Weighted cluster bounds for the t–J–V model on the dimerized chain at n = 7/8

Spin-½ electrons move on an infinite one-dimensional lattice with sites A and B in each cell, and the operators c are projected so that no site is doubly occupied. Each cell's bonds, with the far end's cell offset in brackets, are of two types:
  α (strong): A–B, with t = 1, V = 3, J = 0.3
  β (weak): B–A(1), with t = 0.3, V = 0.9, J = 0.03
Each site has two bonds.

  H = Σ_bonds [−t T_ij + V n_i n_j + J(S_i·S_j − (1/4) n_i n_j)],

with T_ij = Σ_σ (c†_iσ c_jσ + h.c.), n_i = n_i↑ + n_i↓ and S_i the spin at i. There are n = 7/8 electrons per site, or 7/4 per cell, and e is the ground-state energy per site. How well do clusters of 2 to 10 sites bound e from below?

Bounds are rounded outwards (lower ones down, upper ones up), and a tiny safety margin can shift even round values. Unless stated otherwise, gaps and percentages come from the printed numbers.

Single bonds. Sharing each site's terms equally among its bonds writes H − μ Σ n_i, with μ = 7.4, as a sum of two-site operators h.
  α, 1 per cell: h = −T_12 + 0.3 S_1·S_2 + 2.925 n_1 n_2 − 3.7(n_1 + n_2). With N = 0 to 2 electrons the lowest levels are 0, −4.7 and −4.7.
  β, 1 per cell: h = −0.3 T_12 + 0.03 S_1·S_2 + 0.8925 n_1 n_2 − 3.7(n_1 + n_2). The levels are 0, −4 and −6.53.
A cell has ⟨Σ n_i⟩ = 1.75, so e ≥ [−4.7 − 6.53 + 7.4 × 1.75]/2 = 0.8600.

Upper bounds come from trial states. Uncorrelated sites, filled at random, have energy about 1.46139. A Fermi sea with one fixed spin direction on each site in a quadrupled cell (a net spin of 0.07 per site, densities that differ by up to 0.47 on equivalent sites) gives e ≤ 1.26958. Matrix-product states of bond dimension 16, 40 and 100 give e ≤ 1.19608, 1.19599 and 1.19597. A gap is the distance from a lower bound to 1.19597, relative to the energy 1.46139 − 1.19597 = 0.26542 gained over the uncorrelated sites.

Anderson's clusters. Averaging a ground state over the lattice's symmetries keeps its energy and gives equivalent terms equal means. All sites are equivalent. So if a cluster operator h has the same total coefficient, for each type of term, as one cell of H − μ Σ n_i, then 2e − 1.75μ = ⟨h⟩, which is at least the lowest level λ of h over all sectors of particle number and Sᶻ. Each bound has its own best μ, and a cluster's means refer to a mixture of the lowest states of h with the right density. The table gives the lower bound on e when each total is shared equally, and when the shares are optimized. Sites are named by position, so B1 is site B of cell 1.
row | sites | bonds | largest sector | equal weights | optimized | gap | seconds
(a) | A0 B0 A1 | 1α 1β | 6 | 0.99605 | 1.18309 | 4.9% | <0.1
(b) | A0 B0 A1 B1 | 2α 1β | 12 | 1.12225 | 1.18957 | 2.4% | <0.1
(c) | A0 B0 A1 B1 A2 | 2α 2β | 30 | 1.06552 | 1.18990 | 2.3% | 0.1
(d) | A0 B0 A1 B1 A2 B2 | 3α 2β | 90 | 1.14122 | 1.19176 | 1.6% | 0.1
(e) | A0 B0 A1 B1 A2 B2 A3 | 3α 3β | 210 | 1.10285 | 1.19194 | 1.5% | 0.4
(f) | A0 B0 A1 B1 A2 B2 A3 B3 | 4α 3β | 560 | 1.15452 | 1.19259 | 1.3% | 0.5
(g) | A0 B0 A1 B1 A2 B2 A3 B3 A4 | 4α 4β | 1680 | 1.12626 | 1.19336 | 0.98% | 3
(h) | A0 B0 A1 B1 A2 B2 A3 B3 A4 B4 | 5α 4β | 4200 | 1.16689 | 1.19413 | 0.69% | 6
With equal weights (c), (e) and (g) each lose to some smaller cluster. Optimized, (a) with 3 sites beats every equal-weight row.

Number the sites as listed, from 1. Row (a) has bonds α 12, β 23. Its optimized weights, at μ = 4.9, round to
  h = −T_12 − 0.3 T_23 + 0.3 S_1·S_2 + 0.03 S_2·S_3 + 2.925 n_1 n_2 + 0.8925 n_2 n_3 − 3.72 n_1 − 4.89 n_2 − 1.19 n_3.
With 0, 1, 2, … electrons the lowest levels are about 0.00, −5.48, −6.210, −6.208. The proved minimum gives e ≥ [−6.21001 + 4.9 × 1.75]/2 ≥ 1.18249. A separate certificate, not shown, has less rounded coefficients, and its own minimum over all particle numbers gives 1.18309.

Row (c) has bonds α 12 34, β 23 45. Its optimized weights, at μ = 4.843, round to
  h = −0.423 T_12 − 0.577 T_34 − 0.254 T_23 − 0.046 T_45 + 0.157 S_1·S_2 + 0.143 S_3·S_4 + 0.049 S_2·S_3 − 0.019 S_4·S_5 + 1.741 n_1 n_2 + 1.184 n_3 n_4 − 0.0315 n_2 n_3 + 0.924 n_4 n_5 − 2.041 n_1 − 2.231 n_2 − 1.83 n_3 − 2.618 n_4 − 0.966 n_5.
The levels are about 0.00, −2.95, −5.52, −6.01, −6.095, −6.096. The proved minimum gives e ≥ [−6.09558 + 4.843 × 1.75]/2 ≥ 1.18983. A separate certificate with less rounded coefficients gives 1.18990.

Row (d) has bonds α 12 34 56, β 23 45. Its optimized weights, at μ = 4.83, round to
  h = −0.49(T_12 + T_56)/2 − 0.51 T_34 − 0.3(T_23 + T_45)/2 + 0.16(S_1·S_2 + S_5·S_6)/2 + 0.14 S_3·S_4 + 0.03(S_2·S_3 + S_4·S_5)/2 + 2.135(n_1 n_2 + n_5 n_6)/2 + 0.79 n_3 n_4 + 0.8925(n_2 n_3 + n_4 n_5)/2 − 2.49(n_1 + n_6)/2 − 3.64(n_2 + n_5)/2 − 3.53(n_3 + n_4)/2.
The levels are about 0.00, −2.33, −4.14, −5.75, −6.023, −6.069, −6.068. The proved minimum gives e ≥ [−6.06939 + 4.83 × 1.75]/2 ≥ 1.19155. A separate certificate with less rounded coefficients gives 1.19176.

Row (f) has bonds α 12 34 56 78, β 23 45 67. In its certificate, at μ = 4.82, h is the sum over rows of the coefficient times the average of the operators.
operators | equal share | mean at equal shares (uncertified) | optimized coefficient, rounded
T_ij on α bonds, total −1:
  T_12, T_78 | 1/2 | 0.02 | −0.27
  T_34, T_56 | 1/2 | 0.46 | −0.73
T_ij on β bonds, total −0.3:
  T_23, T_67 | 2/3 | 0.16 | −0.17
  T_45 | 1/3 | 0.47 | −0.13
S_i·S_j on α bonds, total 0.3:
  S_1·S_2, S_7·S_8 | 1/2 | −0.72 | 0.09
  S_3·S_4, S_5·S_6 | 1/2 | −0.34 | 0.21
n_i n_j on α bonds, total 2.925:
  n_1 n_2, n_7 n_8 | 1/2 | 0.96 | 1.655
  n_3 n_4, n_5 n_6 | 1/2 | 0.54 | 1.27
S_i·S_j on β bonds, total 0.03:
  S_2·S_3, S_6·S_7 | 2/3 | −0.03 | 0.02
  S_4·S_5 | 1/3 | −0.12 | 0.01
n_i n_j on β bonds, total 0.8925:
  n_2 n_3, n_6 n_7 | 2/3 | 0.76 | 0.6125
  n_4 n_5 | 1/3 | 0.49 | 0.28
n_i, total −9.64:
  n_1, n_8 | 1/4 | 1.00 | −1.84
  n_2, n_7 | 1/4 | 0.97 | −2.6
  n_3, n_6 | 1/4 | 0.79 | −2.59
  n_4, n_5 | 1/4 | 0.74 | −2.61
The levels are about 0.00, −1.74, −3.31, −4.53, −5.72, −5.95, −6.040, −6.050, −6.048. The proved minimum gives e ≥ [−6.05021 + 4.82 × 1.75]/2 ≥ 1.19239. A separate certificate with less rounded coefficients gives 1.19259. Equal weights let ⟨T_34⟩ exceed ⟨T_12⟩ by 0.44, and the optimum brings both to about 0.25.

Reweighting (f) gains 0.03807, or 92% of its gap at equal weights. By the unrounded bounds of separate runs, reweighting only n_i gives 99% of that gain, only T_ij gives 68%, only n_i n_j gives 63% and only S_i·S_j gives 48%. Reweighting all but n_i gives 73%, all but T_ij gives over 99%, all but n_i n_j gives over 99% and all but S_i·S_j gives 99%.

The gap 0.00338 of (f) splits among the terms of H by the difference of their uncertified means:
term | coefficient per site | mean in the bound | in the best trial state | part of the gap
T_ij on α bonds | −0.5 | 0.24892 | 0.24785 | 0.00054
T_ij on β bonds | −0.15 | 0.22407 | 0.20701 | 0.00256
S_i·S_j on α bonds | 0.15 | −0.53142 | −0.53259 | −0.00018
n_i n_j on α bonds | 1.4625 | 0.75000 | 0.75002 | 0.00003
S_i·S_j on β bonds | 0.015 | −0.07925 | −0.06476 | 0.00022
n_i n_j on β bonds | 357/800 | 0.75000 | 0.75049 | 0.00022
These approximate parts add up to 0.00339.

Result: 1.19413 ≤ e ≤ 1.19597, a gap of 0.69%. The lower bound comes from row (h), by a separate certificate that is not shown. The best mean-field energy found, 1.26958, is too high by 0.07361 to 0.07545.